Sum-rule bounds on the Van Vleck susceptibility of AsH₂⁺

AsH₂⁺ lies in the yz plane, with z pointing from As along the bisector of its two equal bonds. It has As–H = 1.54 Å and ∠HAsH = 91°. Ĥ is the Coulomb Hamiltonian of 6 electrons (28 more are frozen) in 6 orbitals: 8a₁² 4b₂² 9a₁² of Hartree–Fock (RHF) in aug-cc-pVDZ, and the 3 virtual combinations spanning their coupled response to a magnetic field along y. Its rounded integrals define a finite-basis problem, not the continuum one. Energies are in Eh, with totals counted from E(RHF) = −2234.984 Eh. The Fock levels are 8a₁ −1.095 (75% on As), 4b₂ −0.776 (52% on H), 9a₁ −0.696 (79% on As), v₁ −0.296 (100% on As), v₂ 0.180 and v₃ 0.274. Percentages are uncertified weights of orbitals on sets of like atoms and, below, of vectors in excitations i → a of the RHF determinant (only the largest are listed).

ψ is the lowest of 52 ¹A₁ states (in C₂v). An excited state n, at ω above it, has strength s = |⟨n|L_y|ψ⟩|², with the electrons' angular momentum taken about the centre of nuclear charge. Bound ξ_yy = ½Σs/ω in atomic units, from the sums m_k = Σsωᵏ, which are expectation values in ψ, and a sharp floor under ω. Bounds are rounded outwards. Widths are taken from the printed bounds; other table entries, intermediate steps and diagnostics use unrounded values.

L_y takes ψ into 43 excited ¹B₁ states, as 59% 9a₁ → v₁, 22% 4b₂ → v₂ and 8.5% 9a₁ → v₃. The lowest (99% 9a₁ → v₁) has ω ≥ Δ = 0.123. Both ψ and Δ come from an untimed diagonalization, and are then verified. The sums are m₀ = 3.36534, m₁ = 1.20445, m₂ = 0.779929 and m₃ = 0.616426. Putting every ω at Δ gives Unsöld's ξ_yy ≤ ½m₀/Δ = 1.6827/0.123 ≈ 13.7. The mean is a₁ = m₁/m₀ = 0.35790, so by convexity ξ_yy ≥ 1.6827/0.35790 ≈ 4.70. With the variance b₁² = m₂/m₀ − a₁² ≈ 0.10366, the worst case is a 2×2 matrix with elements a₁, b₁ and a* that has one level at Δ. That needs a* = 0.123 + 0.10366/(0.35790 − 0.123) ≈ 0.5643, so ξ_yy ≤ 1.6827/(0.35790 − 0.10366/0.5643) ≈ 9.66. From m₃ the true element is a₂ ≈ 0.6089, and 1.6827/(0.35790 − 0.10366/0.6089) ≈ 8.96 is a lower bound again. In general the sums through m_2k fix k Lanczos steps, and ξ_yy = ½m₀/(a₁ − b₁²/(a₂ − b₂²/…)). As the derivatives of 1/ω alternate in sign, this is too low when cut off after a_k (Gauss), and too high when closed by the a* that puts a pole at Δ (Radau):
k | a_k | b_k | a* | ξ_yy ≥ | ≤ | width/middle
1 | 0.3579 | 0.3220 | 0.5643 | 4.70 | 9.66 | 69%
2 | 0.6089 | 0.2027 | 1.044 | 8.96 | 9.57 | 6.6%
3 | 1.166 | 0.4570 | 1.829 | 9.495 | 9.561 | 0.69%
4 | 2.118 | 0.3160 | 0.4684 | 9.5509 | 9.5580 | 0.074%
5 | 1.726 | 0.8700 | 0.7250 | 9.5526 | 9.5556 | 0.031%
6 | 1.682 | 0.6151 | 0.5185 | 9.55332 | 9.55426 | 0.0098%

The 6 steps take 0.4 ms. At k = 2, Gauss puts the rounded strengths 2.294 at 0.138 and 1.071 at 0.829, and Radau 2.160 at 0.123, 1.096 at 0.742 and 0.109 at 1.145. The uncertified spectrum's main lines are 2.16 at 0.123 (99% 9a₁ → v₁), 0.297 at 0.702 (79% 4b₂ → v₂) and 0.760 at 0.753 (78% 9a₁ → v₃). Radau's pole at Δ gives 92% of its bound, and the real level 92% of ξ_yy. The upper side has 2.1% of the unrounded slack.

For comparison, coupled Hartree–Fock with all electrons and all of aug-cc-pVDZ gives ξ_yy = 13.0 (uncertified). Adding the diamagnetic term −¼⟨Σ(x² + z²)⟩ = −7.47286 of all electrons to the last row puts the magnetizability along y, in this space and about this origin, in [2.080, 2.082]: the closed shell is paramagnetic in that direction.

Changing As–H from 1.54 Å, with new orbitals:
As–H | Δ | m₀ | a₁ | b₁ | ξ_yy at k = 1 | at k = 6
1.30 Å | 0.126 | 3.263 | 0.3747 | 0.363 | [4.35, 9.39] | [9.2272, 9.2302]
1.80 Å | 0.110 | 3.448 | 0.3362 | 0.284 | [5.12, 10.56] | [10.4169, 10.4183]
2.10 Å | 0.091 | 3.552 | 0.3141 | 0.252 | [5.65, 12.25] | [12.1324, 12.1350]
2.50 Å | 0.065 | 3.661 | 0.2890 | 0.228 | [6.33, 16.04] | [15.7942, 15.8018]

So ξ_yy rises at each step from 1.30 Å to 2.50 Å.